Ground state of 11 particles with the Coulomb repulsion 1/r on a ring torus

11 identical classical particles lie on the torus (ρ − 1.25)² + z² = 1 (ρ is the distance from the z axis). Each of the 55 pairs adds v = 1/r, with r the straight-line distance. Enclose the lowest energy E₀ over all configurations.

Bounds are rounded outwards (lower ones down, upper ones up). Gaps come from the printed bounds.

The tangent in r² at r = 3.34 gives v ≥ 0.4491 − 0.01342r² (rounded outwards). All points lie in a ball of squared radius 5.0625, so Σ_pairs r² ≤ 612.5625, and E₀ ≥ 16.47. A regular 11-gon at ρ = 2.25 has the distances 1.268, 2.433, 3.401, 4.093, 4.454. Unrounded, they give v = 0.7888, 0.4110, 0.2940, 0.2443, 0.2245, so E₀ ≤ 21.59.

The best of 600 numerical descents (point group C2), with its particles grouped by place on the meridian, and with distances and energies from the unrounded positions:
particles | ρ | z | azimuths φ (°) | nearest r | Σv within
5 | 1.9 to 2.12 | 0.5 to 0.76 | 0 100 158 222 287 | 1.61 to 1.69 | 3.5359
1 | 2.25 | 0 | 60 | 1.659 | 0
5 | 1.9 to 2.12 | −0.76 to −0.5 | 19 119 192 257 321 | 1.61 to 1.69 | 3.5359
Pairs between rows add 1.8414 (1 with 2), 9.7358 (1 with 3), 1.8414 (2 with 3). The total, verified and rounded up, gives E₀ ≤ 20.491.

Let K(x, x′) = Σ_m K_m(s, s′) cos m(φ − φ′), s being the place on the meridian. If each K_m is a positive semidefinite form in a few functions of s, then Σ_ij K, with i = j included, is a sum of squares. Subtracting it and sharing the one-body terms among the pairs gives E₀ ≥ 55 min [v − 2K(x, x′) + W(x) + W(x′)] with W = −K(x, x)/10. With functions adapted to the trial configuration above, a semidefinite program picks K at sampled positions, and the minimum is then bounded rigorously on small cells that cover all positions. Its dual, the relaxed optimum, is a pair distribution that no configuration need have. The table gives its (uncertified) particle count and mean z in zones cut midway between the rows above, omitting zones with under 0.01 and merging neighbours whose means nearly coincide. Gaps are relative to 11a|v′(a)| = 6.55, with a = 1.68 the median nearest distance.
functions for m = 0, 1, … | relaxed optimum | lower bound | gap | seconds
3 1 1 | 0.14 at 0.32, 10.77 at −0.01, 0.09 at −0.39 | 18.62 | 29% | 4.2
4 2 2 1 | 2.55 at 0.55, 6.7 at −0.03, 1.75 at −0.68 | 19.763 | 11% | 5.0
6 4 3 2 2 1 | 5.53 at 0.63, 0.01 at 0.01, 5.46 at −0.63 | 20.424 | 1.0% | 5.9
8 7 5 4 3 3 2 1 | 5.49 at 0.64, 0.01 at 0.02, 5.5 at −0.64 | 20.439 | 0.79% | 6.6
12 9 8 7 6 5 4 3 3 2 1 | 5.5 at 0.64, 5.5 at −0.64 | 20.442 | 0.75% | 9.3

A harmonic costs nothing on a thin ring where its own sum vanishes. On the trial's first row of 5, the unrounded angles give Σ_ij cos m(φ − φ′) = 0.37, 0.4, 0.9, 1.91, 9.87, 12.66, 2.68, 1.67, 0.2, 3.99 for m = 1 to 10. Of the best kernel's gap of 0.049 (with shares from unrounded values), 28% is the trial's Σ_ij K, led by m = 2 (11%), m = 1 (6%) and m = 4 (5%). Passing from sampled positions to whole cells loses 5%, and the rest is pairs above the minimum.

In all, 20.442 ≤ E₀ ≤ 20.491, a gap of 0.75% against the tangent's 61%.